The mixture A₆B₂ in a one-dimensional trap, with Gaussian forces

Six bosons A of mass 2 and two bosons B of mass 1 move in ℝ, each with p²/2m + ½mx² (ħ = ω = 1). A pair at distance r has V = −0.5 exp(−r²/2.25) for AA, V = 2 exp(−r²/2.25) for AB and V = 0.5 exp(−r²/2.25) for BB. E is the ground-state energy.

Bounds, including those on the pairs' levels, are rounded outwards (lower ones down, upper ones up). The gap and its percentage come from the printed numbers.

The total mass is 12 + 2 = 14. Post's identity makes H − 1/2 a sum of pair terms ½wp² + ½kr² + V, with k = mm′/14 and w = (m + m′)²/(14mm′). Bazley's projection certifies their levels.
pair | number | k | w | √(wk) | first order | level ≥
AA | 15 | 2/7 | 2/7 | 0.2857 | 0.1429 − 0.4160 | −0.2848
AB | 12 | 1/7 | 9/28 | 0.21429 | 0.1071 + 1.5492 | 0.7951
BB | 1 | 1/14 | 2/7 | 0.14286 | 0.0714 + 0.3638 | 0.3402
So E ≥ 0.5 − 15 × 0.2848 + 12 × 0.7951 + 0.3402 = 6.1094.

The internal kinetic energy of A₆ and B₂ can be reshared, since any normalized mix of pᵢ − P/N, pⱼ − P′/N′ and two species' relative momentum is conjugate to r, with P and P′ their total momenta. A share s from N bosons of total mass M gives like pairs w = 4s/M, and n unlike pairs √w = Σ√(s(N − 1)²/Mn) + √((M + M′)²/14MM′n). A gives 0.755 (was 6/7) to AA and 0.245 (was 1/7) to AB; B gives 0.925 (was 6/7) to AB and 0.075 (was 1/7) to BB (0.33 s to optimize).
pair | w, rounded down | √(wk) | first order | level ≥
AA | 0.755 × 1/3 ≥ 0.25166 | 0.2681 | 0.1341 − 0.4200 | −0.2974
AB | [√(0.245 × 25/144) + √(0.925 × 1/24) + √(7/144)]² ≥ 0.38817 | 0.23548 | 0.1177 + 1.5194 | 0.8164
BB | 0.075 × 2 ≥ 0.15000 | 0.1035 | 0.0518 + 0.3900 | 0.3165
Now E ≥ 0.5 − 15 × 0.2974 + 12 × 0.8164 + 0.3165 = 6.1523.

From above take exp(−½Σar²), with a = 0.43 for AA, 0.011 for AB and 0.089 for BB. A pair has ⟨r²⟩ = (1/2)R and ⟨exp(−r²/2.25)⟩ = (1 + R/2.25)^(−1/2), where R is its resistance in a network of conductances a. Modes within A have stiffness 6 × 0.43 + 2 × 0.011 = 2.602 and within B have stiffness 6 × 0.011 + 2 × 0.089 = 0.244. Energies are rounded up.
pair | R | (1/4)a(1/m + 1/m′) | (1/4)kR | ⟨V⟩ | all such pairs
AA | 2/2.602 ≈ 0.76864 | 0.1075 | 0.0550 | −0.4316 | −4.0365
AB | (5/6)/2.602 + (1/2)/0.244 + 1/0.1320 ≈ 9.945 | 0.0042 | 0.3552 | 0.8591 | 14.6220
BB | 2/0.244 ≈ 8.197 | 0.0445 | 0.1464 | 0.2321 | 0.4230
With the centre of mass, E ≤ 11.5085.

So 6.1523 ≤ E ≤ 11.5085. The gap 5.3562 is 32% of the trial state's Σ|⟨V⟩| = 17.0, and resharing gained little. Gaussians of the unrounded widths overshoot the reshared levels by totals of 0.0398 for AA, 4.8919 for AB and 0.0666 for BB, leaving 0.3579 for the trial state's extra kinetic energy and rounding. Repulsion wins, as E is above the free 4.

Changing only AB gives:
V for AB | A's share to AB | Post | reshared | upper
−2 exp(−r²/2.25) | 0.433 | −23.014 | −22.719 | −22.522
exp(−r²/2.25) | 0.13 | 4.225 | 4.227 | 5.783
4 exp(−r²/2.25) | 0.305 | 7.832 | 7.928 | 20.621